Temple's inequality for hard-core bosons on an open chain of four sites

The bonds ⟨ij⟩ are 1–2, 2–3, 3–4. N bosons, at most one to a site, have H = Σ [V nᵢnⱼ − t(bᵢ†bⱼ + bⱼ†bᵢ)]. Enclose the lowest eigenvalue E₀ for
  (a) N = 2; t = 3; V = 2
  (b) N = 2; t = 1; V = −4 on 2–3 and 1 elsewhere
  (c) N = 2; t = 2; V = 1

Bounds on energies and overlaps are rounded outwards (lower ones down, upper ones up). Percentages come from the rounded numbers as printed.

(a) No off-diagonal element is positive, so by Perron–Frobenius some ground state is nonnegative and has every symmetry. Up to the site permutation (1 4)(2 3), the amplitudes (with their weights) are ψ₁ on 1100 (2), ψ₂ on 1010 (2), ψ₃ on 1001 (1), ψ₄ on 0110 (1). The weight w counts the configurations that share an amplitude. H is symmetric for the squared norm Σ wψ², and ⟨H⟩ = Σ wψ(Hψ)/Σ wψ². On the amplitudes, H acts as
  (Hψ)₁ = 2ψ₁ − 3ψ₂
  (Hψ)₂ = −3ψ₁ − 3ψ₃ − 3ψ₄
  (Hψ)₃ = −6ψ₂
  (Hψ)₄ = −6ψ₂ + 2ψ₄

Delete row and column 2. What is left maps (1, 1, 1) to (2, 0, 2), so none of its levels is below the smallest entry-by-entry ratio of the second vector to the first (Barta). By interlacing, the second level of these equations is at least β = 0. Then ⟨(H − E₀)(H − β)⟩ ≥ 0 gives E₀ ≥ ⟨H⟩ − σ²/(β − ⟨H⟩), for a state of variance σ² with ⟨H⟩ < β (Temple), while E₀ ≤ ⟨H⟩.

ψ = (1, 3, 3, 2) has Hψ = (−7, −18, −18, −14), and
  ⟨ψ|ψ⟩ = 2 + 18 + 9 + 4 = 33
  ⟨ψ|Hψ⟩ = −14 − 108 − 54 − 28 = −204
  ⟨Hψ|Hψ⟩ = 98 + 648 + 324 + 196 = 1266
So ⟨H⟩ = −204/33 = −68/11 ≤ −6.1818 and σ² = 1266/33 − (204/33)² ≈ 0.1488. In terms of the three sums, Temple's bound is (β⟨ψ|Hψ⟩ − ⟨Hψ|Hψ⟩)/(β⟨ψ|ψ⟩ − ⟨ψ|Hψ⟩), so E₀ ≥ [−1266]/[204] = −211/34 ≥ −6.2059.

ψ = (4, 11, 11, 8) has Hψ = (−25, −69, −66, −50), and
  ⟨ψ|ψ⟩ = 32 + 242 + 121 + 64 = 459
  ⟨ψ|Hψ⟩ = −200 − 1518 − 726 − 400 = −2844
  ⟨Hψ|Hψ⟩ = 1250 + 9522 + 4356 + 2500 = 17628
So ⟨H⟩ = −2844/459 = −316/51 ≤ −6.1960 and σ² = 17628/459 − (2844/459)² ≈ 0.0138. Then E₀ ≥ [−17628]/[2844] = −1469/237 ≥ −6.1984. This state's squared overlap with the ground state is at least (β − ⟨H⟩)/(β − E₀) (Eckart), and so by the lower bound at least 0.999.

Hence −6.1984 ≤ E₀ ≤ −6.1960, a gap of 0.039% of the trial energy's depth below the best unsymmetrized configuration (at 0). Numerically (uncertified) E₀ ≈ −6.19781, so the upper bound has 75% of the slack.

(b) Now
  (Hψ)₁ = ψ₁ − ψ₂
  (Hψ)₂ = −ψ₁ − ψ₃ − ψ₄
  (Hψ)₃ = −2ψ₂
  (Hψ)₄ = −2ψ₂ − 4ψ₄

Delete row and column 4. What is left maps (2, 4, 5) to (−2, −7, −8), so β = −7/4.

ψ = (0, 1, 0, 4) has Hψ = (−1, −4, −2, −18), and
  ⟨ψ|ψ⟩ = 2 + 16 = 18
  ⟨ψ|Hψ⟩ = −8 − 72 = −80
  ⟨Hψ|Hψ⟩ = 2 + 32 + 4 + 324 = 362
So ⟨H⟩ = −80/18 = −40/9 ≤ −4.4444 and σ² = 362/18 − (80/18)² ≈ 0.3580. Then E₀ ≥ [−(7/4)·(−80) − 362]/[−(7/4)·18 + 80] = −444/97 ≥ −4.5774.

ψ = (1, 4, 2, 16) has Hψ = (−3, −19, −8, −72), and
  ⟨ψ|ψ⟩ = 2 + 32 + 4 + 256 = 294
  ⟨ψ|Hψ⟩ = −6 − 152 − 16 − 1152 = −1326
  ⟨Hψ|Hψ⟩ = 18 + 722 + 64 + 5184 = 5988
So ⟨H⟩ = −1326/294 = −221/49 ≤ −4.5102 and σ² = 5988/294 − (1326/294)² ≈ 0.0254. Then E₀ ≥ [−(7/4)·(−1326) − 5988]/[−(7/4)·294 + 1326] = −2445/541 ≥ −4.5195. This state's squared overlap with the ground state is at least 0.996.

Hence −4.5195 ≤ E₀ ≤ −4.5102, a gap of 1.8% of the trial energy's depth below the best unsymmetrized configuration (at −4). Numerically E₀ ≈ −4.51417, so the lower bound has 57% of the slack.

(c) Now
  (Hψ)₁ = ψ₁ − 2ψ₂
  (Hψ)₂ = −2ψ₁ − 2ψ₃ − 2ψ₄
  (Hψ)₃ = −4ψ₂
  (Hψ)₄ = −4ψ₂ + ψ₄

Delete row and column 2. What is left maps (1, 1, 1) to (1, 0, 1), so β = 0.

ψ = (1, 3, 3, 2) has Hψ = (−5, −12, −12, −10), and
  ⟨ψ|ψ⟩ = 2 + 18 + 9 + 4 = 33
  ⟨ψ|Hψ⟩ = −10 − 72 − 36 − 20 = −138
  ⟨Hψ|Hψ⟩ = 50 + 288 + 144 + 100 = 582
So ⟨H⟩ = −138/33 = −46/11 ≤ −4.1818 and σ² = 582/33 − (138/33)² ≈ 0.1488. Then E₀ ≥ [−582]/[138] = −97/23 ≥ −4.2174.

ψ = (5, 13, 12, 10) has Hψ = (−21, −54, −52, −42), and
  ⟨ψ|ψ⟩ = 50 + 338 + 144 + 100 = 632
  ⟨ψ|Hψ⟩ = −210 − 1404 − 624 − 420 = −2658
  ⟨Hψ|Hψ⟩ = 882 + 5832 + 2704 + 1764 = 11182
So ⟨H⟩ = −2658/632 = −1329/316 ≤ −4.2056 and σ² = 11182/632 − (2658/632)² ≈ 0.0052. Then E₀ ≥ [−11182]/[2658] = −5591/1329 ≥ −4.2070. This state's squared overlap with the ground state is at least 0.999.

Hence −4.2070 ≤ E₀ ≤ −4.2056, a gap of 0.033% of the trial energy's depth below the best unsymmetrized configuration (at 0). Numerically E₀ ≈ −4.20657, so the upper bound has 69% of the slack.